Six strictly correlated electrons in a Gaussian dot with a super-Gaussian core

In the continuous plane, six electrons have a density ρ that is the sum of a part ∝ exp(−r³), holding 2, and a part ∝ exp(−r²/4), holding 4. Pairs at distance d repel with w = 1/d. V is the least mean repulsion of any plan, a joint distribution of the 6 positions with density ρ.

Bounds on V and on integrals are rounded outwards (lower ones down, upper ones up), and percentages come from the printed numbers. The tangent's constant term is rounded down.

For a closed-form bound, project each position stereographically to a unit vector X in three dimensions, with r = 1.1 on the equator. Then 1/d = cc′/|X − X′| for c² = 2.2/(1.21 + r²). By its tangent in |X − X′|² near 1.55², 1/|X − X′| is at least 0.6991 + 0.2685 X·X′. The pair sums are squares of Σc and ΣcX less self-terms, and a mean square is at least the squared mean. With ∫ρc ≥ 5.337, ∫ρc² ≤ 5.208 and |∫ρcX| ≥ 0.62, this gives V ≥ ½[0.6991(5.337² − 5.208) + 0.2685(0.62² − 5.208)] ≥ 7.48.

Upper bounds. The mean number N(r) within r is 1, 2, … at r = 0.576, 0.869, 1.19, 1.67, 2.35. Cut ρ into 2400 thin annuli of equal weight, deal them into 400 equally likely configurations, optimize each one's angles and rotate it at random. Placing electrons at N(r) = t, 1 + t, 2 + t, … for 0 < t < 1 gives V ≤ 7.82663, the zigzag t, 2 − t, 2 + t, 4 − t, 4 + t, … gives 7.74320, and annealing the deal gives 7.72669 (6 s).

Lower bounds. Suppose w ≥ g = u(r) + u(r′) + Σ_{l≤L} K_l(r, r′) cos lθ at all radii and mutual angles θ, where each kernel K_l is positive semidefinite. Summed over all pairs and self-pairs, its term is a sum of squared multipole moments, which average at least those of ρ (zero for l > 0). So V ≥ 5∫ρu + ½∬ρρK₀ − ½Σ∫ρK_l(r, r). A semidefinite program finds g in 18 radial splines, and interval arithmetic checks it everywhere, lowering it slightly where needed. Gaps to the best plan are relative to its repulsion:
L | unknowns | V ≥ | gap | time | g at r = r′ = 1.2
0 | 171 | 6.31206 | 18% | 5 s | 0.417
1 | 342 | 7.51757 | 2.7% | 7 s | 0.579 + 0.207 cos θ
2 | 513 | 7.72188 | 0.062% | 8 s | 0.656 + 0.307 cos θ + 0.067 cos 2θ
3 | 684 | 7.72551 | 0.015% | 10 s | 0.679 + 0.338 cos θ + 0.090 cos 2θ + 0.014 cos 3θ
4 | 855 | 7.72556 | 0.015% | 12 s | 0.679 + 0.338 cos θ + 0.090 cos 2θ + 0.014 cos 3θ
Terms of g under 0.0005 in size are left out.

So 7.72556 ≤ V ≤ 7.72669. What follows is uncertified.

The bound's derivative approximates the Kantorovich potential v = δV/δρ; a trap −v would balance the repulsion. The last three columns are averages over the best plan, for an electron at r and for the count within r:
r | N(r) | ρ | v − v(3.5) | r² × outward force | distance to nearest neighbour | count's variance
0.25 | 0.20 | 1.0 | 2.95 | 0.04 | 1.1 | 0.16
0.44 | 0.60 | 0.95 | 2.78 | 0.21 | 1.1 | 0.24
0.62 | 1.14 | 0.84 | 2.56 | 0.50 | 1.1 | 0.19
0.77 | 1.66 | 0.72 | 2.36 | 0.82 | 1.1 | 0.51
0.93 | 2.21 | 0.57 | 2.13 | 1.24 | 1.1 | 0.52
1.1 | 2.74 | 0.42 | 1.89 | 1.69 | 1.2 | 0.22
1.3 | 3.27 | 0.29 | 1.62 | 2.20 | 1.3 | 0.21
1.6 | 3.88 | 0.18 | 1.26 | 2.82 | 1.4 | 0.55
1.9 | 4.38 | 0.13 | 0.959 | 3.30 | 1.7 | 0.47
2.2 | 4.81 | 0.095 | 0.707 | 3.69 | 1.8 | 0.21
2.8 | 5.44 | 0.045 | 0.319 | 4.28 | 2.2 | 0.25
3.5 | 5.81 | 0.015 | 0 | 4.67 | 2.9 | 0.15

How closely the rounded series for g follow w at r = r′ = 1.2:
θ | w | L = 1 | L = 2 | L = 4
15° | 3.192 | 0.779 | 1.011 | 1.093
30° | 1.610 | 0.758 | 0.955 | 1.017
45° | 1.089 | 0.725 | 0.873 | 0.908
60° | 0.833 | 0.683 | 0.776 | 0.789
75° | 0.684 | 0.633 | 0.677 | 0.679
90° | 0.589 | 0.579 | 0.589 | 0.589
105° | 0.525 | 0.525 | 0.519 | 0.523
120° | 0.481 | 0.476 | 0.469 | 0.479
150° | 0.431 | 0.400 | 0.424 | 0.431
180° | 0.417 | 0.372 | 0.416 | 0.417

Each program's dual is a relaxed pair distribution. In any plan 6 + 2⟨Σ_{i<j} cos lθ⟩ is a mean square, but these distributions need to keep it nonnegative only for l ≤ L:
l | L = 1 | L = 2 | L = 4 | plan
1 | 0.5 | 0.2 | 0.02 | 0.002
2 | −18 | 2.3 | 2.4 | 2.5
3 | 19 | −2.5 | 0.1 | 0.01
4 | 18 | 20 | 13 | 13
5 | −8 | −0.6 | 0.5 | 0.1
6 | 4 | 14 | 8 | 12

Some of the plan's configurations, as radii and angles from the outermost, with their repulsion before rounding:
3.8 at 0°, 1.5 at 138°, 1.4 at 228°, 1.0 at 51°, 0.98 at 315°, 0.18 at 178°: repulsion 7.71
3.2 at 0°, 1.7 at 136°, 1.6 at 232°, 0.92 at 54°, 0.86 at 315°, 0.31 at 178°: repulsion 7.75
2.8 at 0°, 1.9 at 135°, 1.7 at 235°, 0.86 at 57°, 0.79 at 313°, 0.40 at 178°: repulsion 7.75
2.7 at 0°, 2.3 at 173°, 1.2 at 266°, 1.1 at 86°, 0.60 at 353°, 0.48 at 179°: repulsion 7.74
2.4 at 0°, 2.0 at 126°, 1.9 at 237°, 0.74 at 57°, 0.71 at 306°, 0.54 at 180°: repulsion 7.73